A band-filling lower bound for the infinite-U Hubbard model on the square lattice with flux π at n = 1/3

Spin-½ electrons move on an infinite two-dimensional lattice with sites A and B in each cell, and the operators c are projected so that no site is doubly occupied. Each cell's bonds, with the far end's cell offset in brackets, are of two types:
  α: A–B, B–A(1,0), with t = 1
  β: A–A(0,1), with t = 1; B–B(0,1), with t = −1
Each site has four bonds.

  H = −Σ_bonds t T_ij,

with T_ij = Σ_σ (c†_iσ c_jσ + h.c.) and n_i = n_i↑ + n_i↓. There are n = 1/3 electrons per site, or 2/3 per cell, and e is the ground-state energy per site. How well does Pauli's principle for the projected operators bound e?

Bounds are rounded outwards (lower ones down, upper ones up). Gaps come from the printed numbers.

All sites are equivalent, so a ground state averaged over lattice symmetries and spin rotations has ⟨n_iσ⟩ = 1/6. The projected operators obey {c_iσ, c†_jσ} = δ_ij (1 − n_i,−σ), so a level ε of the hopping matrix holds at most 5/6 of an electron of each spin. For any μ,
  e ≥ (1/3)μ + 2 avg f(ε), with f = min(0, τ) and τ = (5/6)(ε − μ),
where avg is the mean over the levels.

At wave vector k the levels solve ε² − 4 − 2 cos k₁ − 2 cos 2k₂ = 0. Let w sum the products of t over the walks of j steps from A to each site. By j:
    1: 1 on B(−1,0), A(0,−1), B, A(0,1). Σw² = 4.
    2: 4 on A; 1 on A(−1,0), A(0,−2), A(0,2), A(1,0). Σw² = 20.
    3: 5 on B(−1,0), A(0,−1), B, A(0,1); 1 on B(−2,0), B(−1,−2), A(−1,−1), A(−1,1), B(−1,2), A(0,−3), B(0,−2), B(0,2), A(0,3), A(1,−1), B(1,0), A(1,1). Σw² = 112.
    4: 20 on A; 8 on A(−1,0), A(0,−2), A(0,2), A(1,0); 2 on A(−1,−2), A(−1,2), A(1,−2), A(1,2); 1 on A(−2,0), A(0,−4), A(0,4), A(2,0). Σw² = 676.
    5: 28 on 4 sites; 10 on 8 sites; 9 on 4 sites; 2 on 8 sites; 1 on 12 sites. Σw² = 4304.
    6: 112 on A; 57 on 4 sites; 24 on 4 sites; 12 on 4 sites; 3 on 8 sites; 1 on 4 sites. Σw² = 28496.
The moment M_j = avg ε^j is (−1)^j w at the start, and M_2j = Σw². So M_2 = 4, M_4 = 20, M_6 = 112 and M_8 = 676, and odd ones vanish.

A site's |t| add up to 4, so x = ε/4 lies in [−1, 1], and any polynomial p(x) ≤ f there gives a bound. It suffices that p ≤ 0 and p ≤ τ, which exact root isolation confirms. The mean of x^j is M_j/4^j.
  μ = −1.5: τ = (5/6)ε + 1.25, p = −1.333x² + 0.667x − 0.084, and −0.5 + 2(−0.084 − 1.333 × 0.25) gives e ≥ −1.3345.
  μ = −2.1: τ = (5/6)ε + 1.75, p = −2.596x⁴ + 1.153x³ + 0.733x² − 0.191x − 0.072, and −0.7 + 2(−0.072 + 0.733 × 0.25 − 2.596 × 0.078125) gives e ≥ −0.8832.
  μ = −2.2: τ = (5/6)ε + 11/6, p = −3.692x⁶ + 3.792x⁵ + 0.326x⁴ − 1.215x³ + 0.167x² + 0.096x − 0.021, and −11/15 + 2(−0.021 + 0.167 × 0.25 + 0.326 × 0.078125 − 3.692 × 7/256) gives e ≥ −0.8429.
For the last, with each entry rounded from its exact value:
ε | τ | f | p
−4 | −1.500 | −1.500 | −5.893
−3 | −0.667 | −0.667 | −0.940
−2 | 0.167 | 0 | −0.031
−1 | 1.000 | 0 | −0.019
0 | 1.833 | 0 | −0.021
1 | 2.667 | 0 | −0.001
2 | 3.500 | 0 | −0.002
3 | 4.333 | 0 | −0.022
4 | 5.167 | 0 | −0.547

Upper bounds come from trial states. Uncorrelated sites, filled at random, have energy 0. A Fermi sea with one fixed spin direction on each site (a net spin of 0.17 per site) gives e ≤ −0.7483. Separate strips holding 7/8 of the bonds, in matrix-product states of bond dimension 50, give e ≤ −0.6966. A gap is the distance from a lower bound to −0.7483, relative to the energy 0.7483 gained over the uncorrelated sites.

Higher degrees use longer walks:
highest degree allowed | μ | lower bound | gap | seconds
2 | −1.5 | −1.3345 | 78% | 0.2
4 | −2.1 | −0.8832 | 18% | 0.1
6 | −2.2 | −0.8429 | 13% | 0.2
8 | −2.25 | −0.8392 | 12% | 0.2
12 | −2.12 | −0.8275 | 11% | 0.3
16 | −2.13 | −0.8219 | 9.8% | 0.4
24 | −2.14 | −0.8185 | 9.4% | 1

Without the projection, the degree-24 bound on the free band is −0.8372, a gap of 12%.

Anderson's bound instead spreads one cell of H − μN over equivalent terms of an operator h on the sites A00 B00 A01 B01 A02 B02, numbered from 1, and takes its lowest level over all particle numbers. Symmetries may change signs of c, so within a type a hopping on a bond of opposite t counts with a minus sign. Sites are named by position, so B10 is site B of cell (1,0). The best weights, at μ = −2.38, round to
  h = −1.16(T_12 + T_56)/2 − 0.84 T_34 − (T_13 + T_35)/2 + (T_24 + T_46)/2 + 1.17(n_1 + n_5)/2 + 1.17(n_2 + n_6)/2 + 1.21 n_3 + 1.21 n_4.
With 0, 1, 2, … electrons the lowest levels are about 0.00, −0.216, −0.260, −0.254, 0.81, 2.35, 4.76. The proved minimum gives e ≥ [−0.2605 − 2.38 × 2/3]/2 ≥ −0.9236. A separate certificate, not shown, has less rounded coefficients, and its own minimum over all particle numbers gives −0.9232.
Below, n varies, and new upper bounds are from mean-field states.
n | no projection | degree 24 | cluster | upper bound
1/8 | −0.3396 | −0.3386 | −0.3536 | −0.3212
1/4 | −0.6466 | −0.6385 | −0.7072 | −0.5895
1/3 | −0.8372 | −0.8185 | −0.9232 | −0.7483
1/2 | −1.1883 | −1.1278 | −1.2299 | −0.9580
3/4 | −1.6443 | −1.0754 | −0.8709 | −0.5895
7/8 | −1.8193 | −0.6050 | −0.4813 | −0.3212
The cluster beats the degree-24 bound at n = 3/4 and 7/8.

Result: −0.8185 ≤ e ≤ −0.7483, a gap of 9.4%. The lower bound comes from band filling at degree 24, by a separate certificate that is not shown.